Ground-state conditions that use the Hamiltonian: one B=C bond and one empty orbital of the molecule B=CC with its B–C2 bond stretched to 1.80 Å

The molecule C₂H₅B (SMILES B=CC, with its heavy atoms numbered from the left), with its B–C2 bond stretched from 1.38 to 1.80 Å. Its heavy atoms lie in the xy plane. We keep 4 electrons in 5 localized RHF/def2-SVP orbitals, and freeze the other 18. Filled in the mean field: 1 = σ(B–C2), 2 = πz(B–C2). Empty: 3 = p(B), 4 = πz*(B–C2), 5 = σ*(B–C2).

H = Σ h_pq E_pq + ½ Σ (pq|rs)(E_pq E_rs − δ_qr E_ps), where E_pq = a_p†a_q + b_p†b_q, and a and b annihilate up and down electrons. Our bounds are for this finite model, defined by these rounded integrals, with h_pq = h_qp, (pq|rs) = (qp|rs) = (rs|pq) and all others zero. All energies are in millihartree.
h11 = −1963, h22 = −1424, h33 = −1257, h44 = −1288, h55 = −1317, h13 = 3, h15 = 96, h24 = 106, h35 = −4
(11|11) = 586, (11|22) = 413, (11|33) = 391, (11|44) = 418, (11|55) = 562, (22|22) = 373, (22|33) = 317, (22|44) = 382, (22|55) = 417, (33|33) = 486, (33|44) = 358, (33|55) = 396, (44|44) = 416, (44|55) = 440, (55|55) = 583
(12|12) = 50, (13|13) = 32, (14|14) = 23, (15|15) = 139, (23|23) = 10, (24|24) = 125, (25|25) = 24, (34|34) = 14, (35|35) = 32, (45|45) = 36
(11|15) = −34, (11|24) = −31, (11|35) = −1, (22|13) = −1, (22|15) = −31, (22|24) = −43, (22|35) = −1, (33|13) = −1, (33|15) = 83, (33|24) = 80, (33|35) = −2, (44|13) = −1, (44|15) = −18, (44|24) = −23, (44|35) = −1, (55|15) = −50, (55|24) = −43, (55|35) = −1
(12|45) = 38, (13|15) = 1, (13|24) = 1, (13|35) = 31, (14|25) = 23, (14|45) = 1, (15|24) = 100, (15|35) = 1, (23|34) = 11

We want to raise a lower bound on the energy E of the lowest singlet by using that it is an eigenstate, and not just any state. The variational 2-RDM (two-electron reduced density matrix) lower bound, or bootstrap, is a semidefinite program. Its unknowns are the one- and two-body moments (expectation values), and it minimizes ⟨H⟩ under conditions that the true state meets. The moments that it finds, the minimizer, need not be those of any state. They can be taken real, and averaged over spin rotations and the changes of orbitals' signs that leave H unchanged. They obey the sum rules ⟨N⟩ = 4, ⟨E_pq N⟩ = 4⟨E_pq⟩ and ⟨S²⟩ = 0, with ⟨b_p†a_q S₊⟩ = 0 since S₊ = Σ a_p†b_p annihilates a singlet. The usual conditions are ⟨O†O⟩ ≥ 0 for every O that removes two electrons (the P condition), adds two (Q) or moves one (G), and each splits into a singlet and a triplet block by the spin of O. We first tried the removal, attachment and spin-flip conditions below on top of P, Q and G, with thresholds just under the exact ones, but together they closed under 1% of the gap. So, to give them more to do, we start with Q and G alone. At each step we try further conditions, going on to larger ones, up to a limit, if none gains much. We shortlist them by their results, and from that list keep the cheapest that gains at least three quarters as much as the best.

For orbital 1, say, α1 = a1†a1, β1 = b1†b1, α1′ = 1 − α1, n1 = E11, m1 = 2 − n1, S1 is its spin, and s1 and d1 project on single and double occupation. A configuration lists the number of electrons in each orbital. The upper bound comes from a trial state, here the lowest singlet eigenvector, at −4332.046. Its main configurations, with their weights rounded down, are 22000 91.2%, 20020 5.9%, 11011 1.6%, 02002 0.74%, 00022 0.13%, 02200 0.07%. Numbers are computed in floating point unless they are called proved. Proved bounds are rounded outwards. Unproved energies and gains can be off by 1 in their last digit, as we round them so that they add up. Working uses the printed numbers, an expectation value given without working uses the unrounded moments, and a 0 may be a small number rounded.

If O takes the state into sectors whose energies are all at least E + Δ, then ⟨O†[H, O]⟩ ≥ Δ⟨O†O⟩. With O a combination of single annihilators (removal) or creators (attachment), this is a matrix condition on the two-body moments, as in the extended Koopmans theorem. For spin flips, O is a combination of the a_p†b_q, and we add the same inequality for O†, which cancels the three-body terms.

We need proved thresholds Δ. The trial state proves E ≤ −4332.046, and P, Q and G prove these bounds on the neighbouring sectors, all rounded outwards.
Removing an electron gives a doublet, at least −4028.436. So removal energies are at least −4028.436 − (−4332.046) ≥ 303.
Adding an electron gives a doublet, at least −4240.279. So attachment energies are at least −4240.279 − (−4332.046) ≥ 91.
Flipping a spin gives a triplet, at least −4274.283. So spin-flip energies are at least −4274.283 − (−4332.046) ≥ 57.

Step 1. Q and G give −4340.642, which leaves a gap of 8.596. We show a few of the moments, rounded, in units of 10⁻⁴. We mostly pick ones that differ a lot from the trial state's, or that a test below depends on.
moment | meaning | trial state | minimizer
n3 | electrons in p(B) | 20 | 258
m1n3 | holes in σ(B–C2) times electrons in p(B) | 33 | 369
m1n5 | holes in σ(B–C2) times electrons in σ*(B–C2) | 523 | 771
n3n5 | electrons in p(B) times electrons in σ*(B–C2) | 0 | 288
S3·S4 | spin correlation of p(B) and πz*(B–C2) | 0 | −204
E31² | a pair from σ(B–C2) to p(B) | −545 | −1760
E51² | a pair from σ(B–C2) to σ*(B–C2) | −1834 | −2319
Against the trial state, the minimizer changes the terms of H that move no electrons by +9.79. Among the others, it saves most on moving a pair from σ(B–C2) to σ*(B–C2) (−6.74), then a pair from σ(B–C2) to p(B) (−3.89), then a pair from πz(B–C2) to σ*(B–C2) (−2.32).
With K = n3 + n4 + n5 electrons excited, ⟨K(K − 1)⟩/⟨K⟩ would be 1 for double excitations alone. It is 1.06 in the trial state and 1.28 in the minimizer, whose excitations come in larger bunches.

The largest Δ at which each condition holds in the trial state is 309 for removal, 125 for attachment and 73 for spin flips, and in the minimizer 313, 130 and −10. That leaves out the eigenvectors of the right-hand side's matrix with eigenvalues under 0.0001.

At each step we search separately for broken removal, attachment and spin-flip inequalities, and reserve up to two numbered tests for them in this step, and up to one in each later step, even if other kinds of test promise more. To find the other numbered tests, we scan thousands of simple inequalities at the minimizer, and pick a few that it breaks, favouring short ones with a large estimated gain. For contrast, we sometimes add one that it meets.

(1) This tests the energy of flipping a spin in p(B), with O = a3†b3. We write out the commutator's largest terms, with the moments as plain numbers, and add the others last.
⟨[O†, [H, O]]⟩ = ⟨(112/3) S3·S4 + (256/3) S3·S5 − (88/3) E32E43 + (80/3) S2·S3 − (44/3) E42n3 + (256/3) S1·S3 − (248/3) E31E53 + …⟩ = (112/3)(−0.0204) + (256/3)(0.0043) − (88/3)(−0.0071) + (80/3)(−0.0039) − (44/3)(−0.0072) + (256/3)(−0.0008) − (248/3)(0.0008) + 0.04 ≈ −0.28
⟨O†O + OO†⟩ = ⟨n3 − 2 d3⟩ = 0.0277
With Δ = 57, ⟨[O†, [H, O]]⟩ − Δ⟨O†O + OO†⟩ = −0.28 − 57(0.0277) ≈ −1.86, which is impossible. The trial state gives 0.01.

Erdahl's T1 condition is ⟨O†O + OO†⟩ ≥ 0 for any sum O of products of three annihilators. The three-body terms cancel.
(2) This tests the amplitude for moving a pair from σ(B–C2) to p(B) with the T1 operators u = a1b1a5, v = a1b2a4 and w = a3b3a5, writing (u,v) for ⟨u†v + vu†⟩.
(u,u) = ⟨α1β1α5 + α1′β1′α5′⟩ = ⟨α5 + α1′β1′ − α1′α5 − β1′α5⟩ = 179 + 225 − 216 − 170 = 18
(v,v) = ⟨α1β2α4 + α1′β2′α4′⟩ = ⟨α4 + α1′β2′ − α1′α4 − β2′α4⟩ = 790 + 120 − 46 − 712 = 152
(w,w) = ⟨α3β3α5 + α3′β3′α5′⟩ = ⟨1 − α3 − β3 − α5 + α3β3 + α3α5 + β3α5⟩ = 10000 − 129 − 129 − 179 + (−10) + 86 + 57 = 9696
(u,v) = ⟨a5†b1†b2a4⟩ = −69
(u,w) = ⟨a3†b3†b1a1⟩ = −880
(v,w) = 0
For O = 14u + 4v + w, (O,O) = 196(18) + 16(152) + 9696 + 112(−69) + 28(−880) + 8(0) = −16712, which is impossible. The trial state gives 3918. Mixing in 16712/20630 ≈ 81% of the trial state would repair it, so alone it can close at most that much of the gap.

T2 is like T1, but for products of a creator followed by two annihilators. T2′ extends T2 by letting each of its two squares add its own single annihilators, on any of the same orbitals, to O. Three sets in braces give the orbitals for each of O's three factors.
A condition's cost is its number of Lagrange multipliers: one for an equation or inequality, and r(r + 1)/2 for each spin block with r rows, which makes 1000 for P, Q and G. Its least eigenvalue is that of its matrix at the current minimizer, in the moments' units, with a row for each distinct product of operators. Its gain is the rise in the bound when we add it and solve again.
To search for good orbitals for a type of condition, we estimate the gains of many choices, solve with up to three of the most promising, and list the best. Other candidates may just take the orbitals of a numbered test. In all we solve with 12 conditions, and list 10.
condition | cost | least eigenvalue | gain
(2) alone | 1 | – | 1.123
(1) alone | 1 | – | 0.560
(2) with any coefficients | 6 | −82 | 1.146
removal energies ≥ 303 | 15 | – | 0.000
attachment energies ≥ 91 | 15 | – | 0.000
T1 on {2}{1,3}{4,5} | 46 | −69 | 1.222
T2′ on {4}†{5}{1,5} | 46 | −86 | 1.085
triplet P | 55 | −51 | 1.816
singlet P | 120 | −488 | 4.076
spin-flip energies ≥ 57 | 325 | – | 0.992
We keep singlet P, and the gap falls to 4.520.

Step 2.
moment | meaning | trial state | minimizer
d5 | σ*(B–C2) doubly occupied | 93 | 128
n3 | electrons in p(B) | 20 | 164
S1·S5 | spin correlation of σ(B–C2) and σ*(B–C2) | −69 | −76
S2·S3 | spin correlation of πz(B–C2) and p(B) | 0 | −50
E51E42 | electrons from σ(B–C2) to σ*(B–C2) and from πz(B–C2) to πz*(B–C2) | −2079 | −2323

(3) An orbital that is empty or doubly occupied acts as a spin ½ (Anderson's pseudospin), which adding a pair flips. W = ¼[(n3 − 1)(n5 − 1) + (E35² + E53²)] is a product of the pseudospins of p(B) and σ*(B–C2). It is ¼ or −¾ if neither is singly occupied, and otherwise 0. So W ≤ ¼(1 − s5).
⟨¼(1 − s5) − W⟩ = ⟨¼ n3 + ½ d5 − ¼ n3n5 − ½ E53²⟩ = ¼(164) + ½(128) − ¼(105) − ½(131) = 13.25, so it holds. The trial state gives 23.5.

(4) The spin of σ*(B–C2) can't pair fully with σ(B–C2) and πz*(B–C2) at once. They have spin j ≤ 1, and its product with a spin ½ is at least −(j + 1)/2. So S5·(S1 + S4) ≥ −s5.
⟨s5 + S1·S5 + S4·S5⟩ = 118 + (−76) + (−96) = −54, which is impossible. The trial state gives 2.

The stability condition is ⟨[O†, [H, O]]⟩ ≥ 0 for every combination O of the E_pq, which keeps N and S and so can't lower the energy.
condition | cost | least eigenvalue | gain
(4) alone | 1 | – | 0.861
T1 on {1}{2}{5} | 4 | −40 | 0.397
removal energies ≥ 303 | 15 | – | 0.000
attachment energies ≥ 91 | 15 | – | 0.000
T2′ on {1}†{1}{4} | 22 | −5.5 | 0.027
(4) for every choice of orbitals | 30 | – | 1.264
triplet P | 55 | −30 | 1.279
stability condition | 325 | – | 0.000
spin-flip energies ≥ 57 | 325 | – | 0.114
We keep (4) for every choice of orbitals, and the gap falls to 3.256.

Step 3.
moment | meaning | trial state | minimizer
n3 | electrons in p(B) | 20 | 106
m1n5 | holes in σ(B–C2) times electrons in σ*(B–C2) | 523 | 650
m2n3 | holes in πz(B–C2) times electrons in p(B) | 8 | 113
m2n4 | holes in πz(B–C2) times electrons in πz*(B–C2) | 2617 | 2748
E51E42 | electrons from σ(B–C2) to σ*(B–C2) and from πz(B–C2) to πz*(B–C2) | −2079 | −2236

(5) This tests the amplitude for moving a pair from σ(B–C2) to p(B) with the T1 operators u = a1b1a5, v = a1b2a4 and w = a3b3a5.
(u,u) = ⟨α1β1α5 + α1′β1′α5′⟩ = ⟨α5 + α1′β1′ − α1′α5 − β1′α5⟩ = 193 + 140 − 184 − 141 = 8
(v,v) = ⟨α1β2α4 + α1′β2′α4′⟩ = ⟨α4 + α1′β2′ − α1′α4 − β2′α4⟩ = 715 + 105 − 44 − 668 = 108
(w,w) = ⟨α3β3α5 + α3′β3′α5′⟩ = ⟨1 − α3 − β3 − α5 + α3β3 + α3α5 + β3α5⟩ = 10000 − 53 − 53 − 193 + 27 + 18 + 17 = 9763
(u,v) = ⟨a5†b1†b2a4⟩ = −60
(u,w) = ⟨a3†b3†b1a1⟩ = −494
(v,w) = 0
For O = 20u + 8v + w, (O,O) = 400(8) + 64(108) + 9763 + 320(−60) + 40(−494) + 16(0) = −19085, which is impossible. The trial state gives 3558.

(6) X = α3 + α4 + β4 − α2′ takes integer values, so X(X − 1) ≥ 0.
⟨½X(X − 1)⟩ = ⟨α2′ − α2′α3 − α2′α4 − α2′β4 + α3α4 + α3β4 + α4β4⟩ = 749 − 32 − 706 − 668 + (−3) + 9 + 640 = −11, which is impossible. The trial state gives 7.2. So alone it can close at most 11/18.2 ≈ 60% of the gap.

We solve with 11 conditions, and list 9.
condition | cost | least eigenvalue | gain
(6) alone | 1 | – | 0.083
(5) with any coefficients | 6 | −41 | 1.183
attachment energies ≥ 91 | 15 | – | 0.000
removal energies ≥ 303 | 15 | – | 0.000
(6) for every choice of orbitals | 30 | – | 0.083
T2′ on {4}†{5}{1,5} | 46 | −26 | 0.148
triplet P | 55 | −25 | 0.294
T1 on {2,5}{2,5}{1,4,5} | 58 | −27 | 0.463
spin-flip energies ≥ 57 | 325 | – | 0.023
We keep (5) with any coefficients, and the gap falls to 2.073.

Step 4.
moment | meaning | trial state | minimizer
d4 | πz*(B–C2) doubly occupied | 613 | 651
n3 | electrons in p(B) | 20 | 85
m1n3 | holes in σ(B–C2) times electrons in p(B) | 33 | 147
S1·S4 | spin correlation of σ(B–C2) and πz*(B–C2) | 40 | 46
E51² | a pair from σ(B–C2) to σ*(B–C2) | −1834 | −1968
Against the trial state, the minimizer changes the terms of H that move no electrons by +3.93. Among the others, it saves most on moving a pair from σ(B–C2) to σ*(B–C2) (−1.86), then a pair from πz(B–C2) to πz*(B–C2) (−1.72), then two electrons from σ(B–C2) and πz(B–C2) to πz*(B–C2) and σ*(B–C2) (−1.32).

(7) The spin of σ(B–C2) can couple to πz*(B–C2) only while that holds one electron, and S1·S4 is −¾ in a singlet and ¼ in a triplet. So S1·S4 ≤ ¼ s4.
⟨¼ s4 − S1·S4⟩ = ¼(148) − 46 = −9, which is impossible. The trial state gives 3.2. So alone it can close at most 9/12.2 ≈ 74% of the gap.

Braces limit O to some orbitals. We can ask that a few orbitals have a positive reduced density matrix, with only the electron numbers and spins that the other orbitals can complete. Its higher moments are new unknowns, shared with any other condition on those orbitals. A density matrix has a row for each allowed state. Higher moments are chosen to make the least eigenvalue as large as possible, even where kept conditions share them.
We solve with 28 conditions, and list 12. From a long list like this one we also drop some at random, but never the best of all.
condition | cost | least eigenvalue | gain
(7) alone | 1 | – | 0.048
removal energies ≥ 303 | 15 | – | 0.000
attachment energies ≥ 91 | 15 | – | 0.000
triplet P | 55 | −8.2 | 0.031
T1 on {2,5}{2,5}{1,4,5} | 58 | −9.5 | 0.035
T1 on {2}{4,5}{1,2,4,5} | 61 | −21 | 0.165
T2′ on {1,4} | 81 | −17 | 0.047
T1 on {2,4}{1,2,5}{1,4,5} | 181 | −32 | 0.675
T1 on {1,2,4,5} | 220 | −33 | 0.682
spin-flip energies ≥ 57 | 325 | – | 0.004
T2 on {1,2,4,5}†{5}{1,2,4} | 378 | −17 | 0.363
density matrix of {1,2,4,5} | 475 | −3.6 | 1.941
The last addition has cut the gain of triplet P from 0.294 to 0.031. We keep the density matrix of {1,2,4,5}, and the gap falls to 0.132.

Step 5. The unit is now 10⁻⁵.
moment | meaning | trial state | minimizer
n3 | electrons in p(B) | 197 | 257
m2n3 | holes in πz(B–C2) times electrons in p(B) | 82 | 172
n3n4 | electrons in p(B) times electrons in πz*(B–C2) | 21 | 71
E42 | an electron from πz(B–C2) to πz*(B–C2) | 2305 | 2276
E31² | a pair from σ(B–C2) to p(B) | −5454 | −6160

We solve with 14 conditions, and list 8.
condition | cost | least eigenvalue | gain
removal energies ≥ 303 | 15 | – | 0.000
attachment energies ≥ 91 | 15 | – | 0.000
triplet P | 55 | −18 | 0.005
T2′ on {1,3,5}†{3}{2,4} | 274 | −38 | 0.007
spin-flip energies ≥ 57 | 325 | – | 0.000
T1 on {2,4}{1,3,4,5}{1,3,4,5} | 451 | −49 | 0.012
T2′ on {1,3,5}†{2,4}{3,5} | 673 | −54 | 0.010
all of T1 | 875 | −52 | 0.050
We keep all of T1, and the gap falls to 0.082.

How much does the threshold matter? The least spin-flip energy, from the sectors' lowest eigenvalues, is 66.7. We impose the spin-flip condition with several thresholds, valid or not.
Δ | bound at the start | with our other additions
−43 | −4340.642 | −4332.128
57 | −4339.650 | −4332.128
78 | −4338.301 | −4331.993
93 | −4334.989 | −4327.035
173 | over 100 above the trial state | over 100 above the trial state
From Δ = 78 on, a result lies above the trial state's −4332.046. So a threshold that is only guessed can give a false bound.

Our five additions cost 1506. Leaving out each addition in turn would lose 0.582, 0.000, 0.000, 0.845 and 0.050. So (4) for every choice of orbitals, for one, could now be dropped. For comparison, P, Q and G leave 3.241 alone, or 0.155 with all of T2′.

For the conditions that we kept, the Lagrange multipliers write H as a constant plus terms with nonnegative expectation values (a sum-of-squares certificate, too long to print). Rounding them and the trial state, checking in exact arithmetic and rounding the result outwards proves −4332.129 ≤ E ≤ −4332.046.
Evaluating the certificate in the trial state shows where the remaining gap is, rounded so as to add up: 0.017 in G, 0.014 in singlet P, 0.019 in the density matrix of {1,2,4,5} and 0.032 in all of T1. The other conditions have under 0.001 each.